Weighted cluster bounds for the attractive Hubbard model on the triangular lattice at n = 1

Spin-½ electrons move on an infinite two-dimensional lattice. The bond vectors, in the lattice basis, are (1,0), (0,1), (1,1). Each site has six bonds.

  H = −Σ_bonds t T_ij + Σ_sites U d_i,

with T_ij = Σ_σ (c†_iσ c_jσ + h.c.), n_i = n_i↑ + n_i↓ and d_i = n_i↑ n_i↓. Here t = 1 and U = −4. There is n = 1 electron per site, and e is the ground-state energy per site. How well do clusters of 2 to 8 sites, and stars, bound e from below?

Bounds are rounded outwards (lower ones down, upper ones up), and levels are rounded down unless marked “about”. Unless stated otherwise, gaps and percentages come from the printed numbers.

Single bonds. Sharing each site's terms equally among its bonds writes H as a sum of two-site operators h.
  3 per cell: h = −T_12 − (2/3)(d_1 + d_2). Its covalent and even ionic singlets form [[0, −2], [−2, −2/3]]. With N = 0 to 4 electrons the lowest levels are 0, −1, −1/3 − (1/3)√37 ≥ −2.3610, −5/3 and −4/3.
A bond holds N = 2 on average, and that level lies on the levels' lower convex hull, so e ≥ 3 × [−2.361] = −7.0830.

Stars. Give each site its own terms, with μ = −2, and half of each of its bonds. Its neighbours then enter through a single orbital 2, with hopping ½√(Σt²).
  Σt² = 6 × 1², so h = −√1.5 T_12 − 4 d_1 + 2 n_1, with lowest levels 0, 1 − 0.5√10 ≥ −0.5812, 1 − √7 ≥ −1.6458, 1 − 0.5√10 ≥ −0.5812 and 0 for N = 0 to 4.
So e ≥ −1.6458 − 2 = −3.6458.

Upper bounds come from trial states. Uncorrelated sites, filled at random so as to minimize just the on-site terms, have energy −2. A BCS state (on-site pair amplitudes up to 0.31) gives e ≤ −3.0857. Separate strips holding 5/6 of the bonds, in matrix-product states of bond dimension 50, give e ≤ −2.9052. A gap is the distance from a lower bound to −3.0857, relative to the energy −2 + 3.0857 = 1.0857 gained over the uncorrelated sites.

Anderson's clusters. Averaging a ground state over the lattice's symmetries keeps its energy and gives equivalent terms equal means. So if a cluster operator h has the same total coefficient, for each type of term, as one cell of H − μ Σ n_i, then e − μ = ⟨h⟩, which is at least the lowest level λ of h over all sectors of particle number and Sᶻ. Each bound has its own best μ, and a cluster's means refer to a mixture of the lowest states of h with the right density. The table gives the lower bound on e when each total is shared equally, and when the shares are optimized. Sites are named by position, so 10 is the site at (1,0).
row | sites | shape | bonds | largest sector | equal weights | optimized | gap | seconds
(a) | 00 01 11 | triangle | 3 | 9 | −4.3989 | −4.3989 | 121% | <0.1
(b) | 00 01 10 11 | two triangles | 5 | 36 | −4.3233 | −4.0082 | 85% | <0.1
(c) | 00 01 02 11 12 | three triangles | 7 | 100 | −4.0607 | −3.8768 | 73% | 0.1
(d) | 00 01 02 11 12 22 | four triangles | 9 | 400 | −4.1325 | −3.8287 | 68% | 0.2
(e) | 00 01 10 11 12 21 | four triangles | 9 | 400 | −4.0658 | −3.8195 | 68% | 0.3
(f) | 00 01 10 11 12 21 22 | six triangles | 12 | 1225 | −3.8034 | −3.6389 | 51% | 0.7
(g) | 00 01 02 10 11 12 21 22 | seven triangles | 14 | 4900 | −3.8079 | −3.5816 | 46% | 8
With equal weights (d), (e) and (g) each lose to some smaller cluster. Optimized, (f) with 7 sites beats every equal-weight row.

Number the sites as listed, from 1. Row (b) has bonds 12 13 14 24 34. Its optimized weights, at μ = −0.89, round to
  h = −2.31(T_12 + T_13 + T_24 + T_34)/4 − 0.69 T_14 − 3.44(d_1 + d_4)/2 − 0.56(d_2 + d_3)/2 + 0.7(n_1 + n_4)/2 + 0.19(n_2 + n_3)/2.
With 0, 1, 2, … electrons the lowest levels are about 0.00, −1.30, −3.069, −3.02, −3.118, −3.03, −3.116, −2.59, −2.22. The proved minimum gives e ≥ −3.1183 − 0.89 = −4.0083. A separate certificate, not shown, has less rounded coefficients, and its own minimum over all particle numbers gives −4.0082.

Row (d) has bonds 12 14 23 24 25 35 45 46 56. Its optimized weights, at μ = −1.15, round to
  h = −1.25(T_12 + T_14 + T_23 + T_35 + T_46 + T_56)/6 − 1.75(T_24 + T_25 + T_45)/3 − 0.48(d_1 + d_3 + d_6)/3 − 3.52(d_2 + d_4 + d_5)/3 + 0.32(n_1 + n_3 + n_6)/3 + 0.83(n_2 + n_4 + n_5)/3.
The levels are about 0.00, −1.04, −2.48, −2.47, −2.60, −2.58, −2.679, −2.54, −2.47, −2.15, −2.10, −1.76, −1.70. The proved minimum gives e ≥ −2.6787 − 1.15 = −3.8287.

Row (e) has bonds 12 13 14 24 25 34 36 45 46. Its optimized weights, at μ = −1.1, round to
  h = −0.6(T_12 + T_13)/2 − 0.6 T_14 − 0.91(T_24 + T_34)/2 − 0.29(T_25 + T_36)/2 − 0.6(T_45 + T_46)/2 − 0.74 d_1 − 1.1(d_2 + d_3)/2 − 1.94 d_4 − 0.22(d_5 + d_6)/2 + 0.21 n_1 + 0.26(n_2 + n_3)/2 + 0.55 n_4 + 0.08(n_5 + n_6)/2.
The levels are about 0.00, −0.93, −2.30, −2.40, −2.63, −2.63, −2.720, −2.64, −2.62, −2.34, −2.29, −1.92, −1.80. The proved minimum gives e ≥ −2.7196 − 1.1 = −3.8196. A separate certificate with less rounded coefficients gives −3.8195.

Row (f) has bonds 12 13 14 24 25 34 36 45 46 47 57 67. In its certificate, at μ = −1.52, h is the sum over rows of the coefficient times the average of the operators.
operators | equal share | mean at equal shares (uncertified) | optimized coefficient, rounded
T_ij, total −3:
  T_12, T_13, T_25, T_36, T_57, T_67 | 1/2 | 0.92 | −0.4
  T_14, T_24, T_34, T_45, T_46, T_47 | 1/2 | 0.71 | −2.6
d_i, total −4:
  d_1, d_2, d_3, d_5, d_6, d_7 | 6/7 | 0.38 | −1.01
  d_4 | 1/7 | 0.10 | −2.99
n_i, total 1.52:
  n_1, n_2, n_3, n_5, n_6, n_7 | 6/7 | 1.07 | 0.21
  n_4 | 1/7 | 0.56 | 1.31
The levels are about 0.00, −0.67, −1.80, −1.84, −1.96, −2.01, −2.119, −2.084, −2.118, −2.074, −2.102, −2.04, −2.02, −1.26, −0.96. The proved minimum gives e ≥ −2.1192 − 1.52 = −3.6392. A separate certificate with less rounded coefficients gives −3.6389. Equal weights let ⟨n_1⟩ exceed ⟨n_4⟩ by 0.51, and the optimum brings both to about 1.00.

Reweighting (f) gains 0.1645, or 23% of its gap at equal weights. By the unrounded bounds of separate runs, reweighting only n_i gives 39% of that gain, only d_i gives 38% and only T_ij gives 34%. Reweighting all but n_i gives 80%, all but d_i gives 61% and all but T_ij gives 39%.

The gap 0.5532 of (f) splits among the terms of H by the difference of their uncertified means:
term | coefficient per site | mean in the bound | in the best trial state | part of the gap
T_ij | −3 | 0.76747 | 0.57100 | 0.589
d_i | −4 | 0.33410 | 0.34318 | −0.036

Result: −3.5816 ≤ e ≤ −3.0857, a gap of 46%. The lower bound comes from row (g), by a separate certificate that is not shown.